Quantum free energy of a well with a radial sextic term at T = 1/2

With ħ and Boltzmann's constant 1, H = (p_x² + p_y²)/2 + V on the whole plane, and V = −2x² + (1/4)(x² + y²)³. Bound F = −T ln Z, where Z = tr e^(−H/T).

Bounds are rounded outwards (lower ones down, upper ones up), and the gaps between them come from the printed numbers, unless stated otherwise.

Expanded, V = (1/4)x⁶ + (3/4)x⁴y² + (3/4)x²y⁴ + (1/4)y⁶ − 2x².

Take a Gaussian state centred at 0 with covariances [3/7, 0; 0, 2/7] in position and [3/4, 0; 0, 1] in momentum. By Wick, ⟨x⁶⟩ = 405/343, ⟨x⁴y²⟩ = 54/343, ⟨x²y⁴⟩ = 36/343, ⟨y⁶⟩ = 120/343 and ⟨x²⟩ = 3/7, so ⟨H⟩ = 7/8 + 405/1372 + 81/686 + 27/343 + 30/343 − 6/7 = 1639/2744. The covariances' product has eigenvalues (n + ½)² = 2/7, 9/28, and those Bose occupations give the entropy S = Σ[(n + 1)ln(n + 1) − n ln n] ≈ 0.4015. Any state has ⟨H⟩ − TS ≥ F (Gibbs–Bogoliubov), so F ≤ 0.3966.

Oscillator states |n,m⟩ of frequencies 4/3 and 2 have ⟨H⟩ ≈ 0.2637n³ + 0.3164n²m + 0.2109nm² + 0.07813m³ + 0.5537n² + 0.5273nm + 0.2227m² − 0.04232n + 1.420m + 0.4715, whose lowest values are 0.472, 1.247, 2.192, 4.022, 4.711, 4.827. By Peierls's inequality their Boltzmann factors sum to at most Z, so all those with n, m ≤ 17 together give F ≤ 0.3618.

From below, V = (10/49)x² + (108/49)y² − 864/343 + P with P = ((1/4)x² + (1/4)y² + 6/7)(x² + y² − 12/7)² ≥ 0. Dropping P lowers every level, and leaves a harmonic well with floor −864/343 and ω² = 20/49, 216/49. The floor plus Σ T ln(2 sinh(ω/2T)), about −2.5190 + 0.1561 + 1.0422, gives F ≥ −1.3207.

Golden–Thompson, tr e^(A+B) ≤ tr e^A e^B, puts F above its classical value: Z ≤ (T/2π) ∫e^(−V/T). The first factor is 0.07958, and interval arithmetic puts the integral at most 70.92, so F ≥ −0.8653.

Jensen's inequality for paths about their centroid (Feynman–Hibbs) smears V with variance 1/(12T) = 1/6 into (1/4)x⁶ + (3/4)x⁴y² + (3/4)x²y⁴ + (1/4)y⁶ + (3/4)x⁴ + (3/2)x²y² + (3/4)y⁴ − (3/2)x² + (1/2)y² − 5/18. The same formula then bounds Z from below, with an integral of at least 7.859, so F ≤ 0.2347.

Another split, picked for its gap in a larger basis, is V = (10/3)x² + (16/3)y² − 256/27 + P with P = ((1/4)x² + (1/4)y² + 4/3)(x² + y² − 8/3)². Now keep P, and let Π project on the harmonic well's states of few quanta. The levels of ΠHΠ bound F from above. Replacing P by the smaller PΠ(ΠPΠ)⁻¹ΠP (Bazley–Fox) bounds it from below, and changes only finitely many harmonic levels, so the rest sum exactly. Gaps are relative to the estimated mean energy above V's minimum, Δ ≈ 2.53.
quanta | states | F ≥ | F ≤ | gap/Δ | time
1 | 3 | −1.895 | 1.027 | 115% | <0.01 s
2 | 6 | −0.437 | 0.278 | 28% | <0.01 s
4 | 15 | −0.022 | 0.044 | 2.6% | <0.01 s
6 | 28 | −0.005 | 0.027 | 1.3% | 0.01 s
8 | 45 | 0.0019 | 0.0074 | 0.22% | 0.02 s
12 | 91 | 0.00374 | 0.00436 | 0.025% | 0.04 s
16 | 153 | 0.003915 | 0.003974 | 0.0023% | 0.09 s
22 | 276 | 0.0039272 | 0.0039297 | 9.9×10⁻⁵% | 0.3 s
With 28 states the first levels lie in [0.15, 0.17], [0.71, 0.81], [1.94, 2.00], [2.54, 2.64], [2.93, 3.00], [4.27, 4.34]. With the first split, 45 states would leave an unrounded gap of 19% of Δ. That split's harmonic bound beats the first row's lower bound.

These are the bounds on F over a range of temperatures, with each simple method's parameters chosen anew.
T | harmonic: F ≥ | classical: F ≥ | 276 states | Gaussian: F ≤ | Peierls: F ≤ | Hibbs: F ≤
1 | −1.969 | −1.039 | [−0.498, −0.497] | 0.032 | −0.100 | −0.422
1/2 | −1.321 | −0.866 | [0.003, 0.004] | 0.397 | 0.362 | 0.235
1/4 | −1.140 | −1.153 | [0.130, 0.131] | 0.449 | 0.447 | 0.701
1/8 | −1.095 | −1.488 | [0.152, 0.153] | 0.449 | 0.450 | 3.073